Li₂⁵⁺ along a magnetic field of 4.7e9 T

Nuclei of charges 3 and 3 are fixed on the z axis at −0.1 and 0.1, at distances r₁ and r₂ from the electron. In atomic units the nonrelativistic electron has H = ½(p + A)² − 10000 − 3/r₁ − 3/r₂, with A = 10000(−y, x, 0), so B = 20000, and the lowest Landau level is at 0. In the 3D continuum, enclose E, the lowest level with L_z = 0.

Bounds, including those on constants and percentages, are rounded outwards (lower ones down, upper ones up), as are the least and greatest depths. Gaps and percentages come from the printed numbers.

A share 0.059 of p²/2 holds the united charge's level n = 1 at −18/0.059, and lowers the Landau level by 10000(1 − √0.941) ≈ 299, so E ≥ −605.

The Landau level n costs 20000n. Let Vₙ(z) be the attraction's element between levels 0 and n. A unit charge at the origin has V₀ = 100·g, with ζ = 100·|z| and g = √π exp(ζ²) erfc ζ. That peaks at √(10000π) ≤ 178, where (Vₙ/V₀)² = 1/4, 9/64 and 25/256 for n = 1, 2, 3, and falls as 1/|z| − 0.00005/|z|³. On n ≥ 1, a computed matrix norm gives 1/r ≤ 1.61n√B, so the attraction uses at most 6·1.61/√20000 ≤ 0.069 of those levels' cost. Completing the square on them puts E between the lowest levels of the 1D wells V₀ (of all the nuclei) and
  W = V₀ + Y/0.931,  Y = Σ Vₙχₙ over all n ≥ 1.
Freezing z gives χₙ = Vₙ/(20000n), and Schur's test allows the smoothed χₙ = (20000n + ½p_z²)⁻¹Vₙ. The table's Y is summed from unrounded Vₙ.
z | axial attraction | V₀ | V₁ | V₂ | frozen Y | smoothed Y
0 | 60.0 | 59.7 | 0.291 | 0.0042 | 4.2e-6 | 4.4e-6
0.1 | ∞ | 547 | 266 | 200 | 6.2 | 3.1
0.1025 | 1210 | 424 | 155 | 97 | 1.6 | 1.3
0.105 | 615 | 342 | 95.6 | 50 | 0.54 | 0.58
0.11 | 314 | 242 | 41.1 | 15 | 0.091 | 0.13
0.12 | 164 | 149 | 11.1 | 2.2 | 0.0063 | 0.010
0.15 | 72.0 | 70.9 | 1.08 | 0.055 | 5.9e-5 | 6.8e-5
0.3 | 22.5 | 22.5 | 0.0210 | 7.1e-5 | 2.2e-8 | 2.2e-8

The nodes of u″ = −q²u, q² = 2(depth + ε), count the levels below ε. Take ε = −155 with the frozen W's greatest depth in each step, and ε = −85 with V₀'s least. Start from u′(0) = 0, by symmetry, and carry q and u′/u unrounded.
z | greatest | q | final u′/u | least | q | final u′/u
0 to 0.05 | 78.9 | 12.3i | 6.77 | 59.7 | 7.11i | 2.43
0.05 to 0.08 | 153 | 2.00i | 5.73 | 78.6 | 3.58i | 2.62
0.08 to 0.086 | 197 | 9.17 | 5.05 | 152 | 11.6 | 1.79
0.086 to 0.093 | 296 | 16.8 | 2.96 | 195 | 14.8 | 0.239
0.093 to 0.098 | 448 | 24.2 | 0.0180 | 295 | 20.5 | −1.87
0.098 to 0.102 | 554 | 28.2 | −3.19 | 444 | 26.8 | −4.79
0.102 to 0.107 | 448 | 24.2 | −6.23 | 294 | 20.4 | −7.05
0.107 to 0.114 | 295 | 16.7 | −8.58 | 193 | 14.7 | −9.02
0.114 to 0.13 | 195 | 8.94 | −11.4 | 108 | 6.78 | −11.4
0.13 to 0.15 | 109 | 9.59i | −12.4 | 70.7 | 5.35i | −14.0
Beyond 0.15 the depths 70.9 and 0 add a node if u′/u < −13.0 and −13.0. With 0 and 1 nodes in z > 0, −155 ≤ E ≤ −85.

With fine steps, and χ₁ to χ_N smoothed and used in the trial f(z)(|0⟩ + Σχₙ|n⟩):
N | lower | upper | gap/binding | seconds
0 | −116.51 | −116.28 | 0.20% | 0.6
1 | −116.475 | −116.394 | 0.070% | 0.6
3 | −116.464 | −116.423 | 0.035% | 0.6
10 | −116.461 | −116.434 | 0.023% | 0.6
40 | −116.460 | −116.436 | 0.021% | 0.6
Relative gaps use the electron's binding energy at the best upper bound, 116.436, or about 3170 eV. The adiabatic approximation, which keeps V₀ alone, has its level between −116.297 and −116.288. So the fine steps account for a gap of at most 0.0078%, and that approximation misses between 0.11% and 0.15% of the binding. The binding energy is overstated 5.2 times by the shared kinetic energy.

The adiabatic state has ⟨V₀⟩ ≈ 142 and √⟨z²⟩ ≈ 0.107 (uncertified), and rms distance from the axis √(2/20000) ≈ 0.0100.

At spacing R the nuclei repel with 9/R:
R | E from | to | total from | to
0.05 | −191.14 | −191.09 | −11.14 | −11.09
0.1 | −153.43 | −153.39 | −63.43 | −63.39
0.15 | −130.58 | −130.54 | −70.58 | −70.54
0.2 | −116.46 | −116.43 | −71.46 | −71.43
0.3 | −101.76 | −101.73 | −71.76 | −71.73
0.4 | −95.59 | −95.56 | −73.09 | −73.06
0.8 | −90.00 | −89.96 | −78.75 | −78.71
These points don't bracket a minimum. A lone Li²⁺ with L_z = 0 has its lowest level between −86.20 and −86.18, below every total here.